The order of the levels of a Coulomb centre inside an attractive shell

In the continuum in three dimensions, H = −½∇² + V(r) in atomic units, with V(r) = −1/r − 0.1e^(−(r − 6)²). A level's label starts with its number of radial nodes plus ℓ + 1. In what order do the lowest levels come, and how short a proof does each step have?

Bounds are rounded outwards (lower ones down, upper ones up), and each staircase's heights away from the curve that it bounds, sometimes with an extra margin. Gaps between levels come from the printed numbers.

At a fixed energy ε, w = √r times the radial function obeys w″ = Qw in the variable ln r, with Q = (ℓ + ½)² + 2r²(V − ε). By Sturm's theorem its zeros count the sector's levels below ε, and raising Q can only remove zeros. So a staircase above Q can prove that one level is below ε, and a staircase below Q that the next is above. The table lists consecutive levels from a validated integration, with the running number of states, not counting spin. It then gives the gap to the next level, between the middles of their intervals and relative to the lower one's binding energy, a separating ε, and the fewest steps found for the two staircases, with at most 60 each and round radii.

level | E between | states | gap | ε | steps
1s | −0.5004 and −0.5003 | 1 | 68% | −0.26 | 5 + 4
2s | −0.15845 and −0.15844 | 2 | 4.2% | – | none found
2p | −0.15184 and −0.15183 | 5 | 50% | −0.11 | 7 + 4
3d | −0.07558 and −0.07557 | 10 | 24% | −0.067 | 20 + 25
3s | −0.05745 and −0.05744 | 11 | 1.8% | – | none found
3p | −0.05642 and −0.05641 | 14 | 36% | −0.042 | 7 + 7
4d | −0.03591 and −0.03590 | 19 | 8.6% | −0.034 | 31 + 28
4f | −0.032801 and −0.032800 | 26 | 2.8% | – | none found
4p | −0.031871 and −0.031870 | 29 | – | – | –

Three of these pairs of staircases are written out below. On a step of height ±k², let a be k times its length in ln r. Then y = w′/w becomes k(y + k tanh a)/(k + y tanh a) for +k², and k(y − k tan a)/(k + y tan a) for −k². A finite first step starts w at y = k, and the last step adds a zero if it's entered with y < −k. A wall is an infinitely high step, which starts w at zero or ends the count. Each row gives the radius where a step ends, its height (proved in interval arithmetic), a, the new y and the zeros so far. The proof itself uses unrounded a and y.

For 1s < −0.26, Q = 0.25 − 2r + 0.52r² − 0.2r²e^(−(r − 6)²), and a staircase above Q must give at least one zero:
r | height | a | y | zeros
0.36 | 0.26 | – | 0.5099 | 0
0.83 | −0.4 | 0.5283 | 0.09573 | 0
3 | −1.05 | 1.317 | −2.831 | 0
6.3 | 1.54 | 0.9207 | 2.938 | 1
∞ | wall | – | – | 1

For 2s > −0.26, Q = 0.25 − 2r + 0.52r² − 0.2r²e^(−(r − 6)²), and a staircase below Q must give at most one zero:
r | height | a | y | zeros
0.097 | 0.06 | – | 0.2449 | 0
0.4 | −0.47 | 0.9713 | −0.4979 | 0
7.1 | −1.68 | 3.728 | −1.826 | 1
∞ | 9.25 | – | k ≈ 3.041 | 1

For 2p < −0.11, Q = 2.25 − 2r + 0.22r² − 0.2r²e^(−(r − 6)²), and a staircase above Q must give at least one zero:
r | height | a | y | zeros
1.65 | 2.26 | – | 1.503 | 0
3 | −0.45 | 0.4010 | 0.6250 | 0
5.2 | −1.77 | 0.7318 | −0.4008 | 0
6.9 | −5.05 | 0.6357 | −2.371 | 0
9 | 2.07 | 0.3823 | −4.626 | 0
13.5 | 15.35 | 1.589 | 11.85 | 1
∞ | wall | – | – | 1

For 3d > −0.11, Q = 6.25 − 2r + 0.22r² − 0.2r²e^(−(r − 6)²), and a staircase below Q must give no zeros:
r | height | a | y | zeros
4.4 | 1.4 | – | 1.183 | 0
5.2 | −1.06 | 0.1720 | 0.8372 | 0
7.6 | −5.14 | 0.8604 | −1.258 | 0
∞ | 2.86 | – | k ≈ 1.691 | 0

For 3p < −0.042, Q = 2.25 − 2r + 0.084r² − 0.2r²e^(−(r − 6)²), and a staircase above Q must give at least two zeros:
r | height | a | y | zeros
1.7 | 2.3 | – | 1.517 | 0
3.1 | −0.9 | 0.5699 | 0.4488 | 0
5.2 | −3.1 | 0.9107 | −1.370 | 0
15.5 | −8.5 | 3.184 | −1.525 | 1
20 | −4.1 | 0.5161 | −4.668 | 1
29 | 14.9 | 1.434 | 15.41 | 2
∞ | wall | – | – | 2

For 4d > −0.042, Q = 6.25 − 2r + 0.084r² − 0.2r²e^(−(r − 6)²), and a staircase below Q must give at most one zero:
r | height | a | y | zeros
3 | 1 | – | 1.000 | 0
4.5 | −1.5 | 0.4966 | 0.2332 | 0
5.2 | −4.8 | 0.3168 | −0.4687 | 0
7.4 | −10.4 | 1.138 | −10.86 | 0
19 | −5.7 | 2.251 | −1.195 | 1
24.5 | −1.5 | 0.3114 | −2.317 | 1
∞ | 7.6 | – | k ≈ 2.757 | 1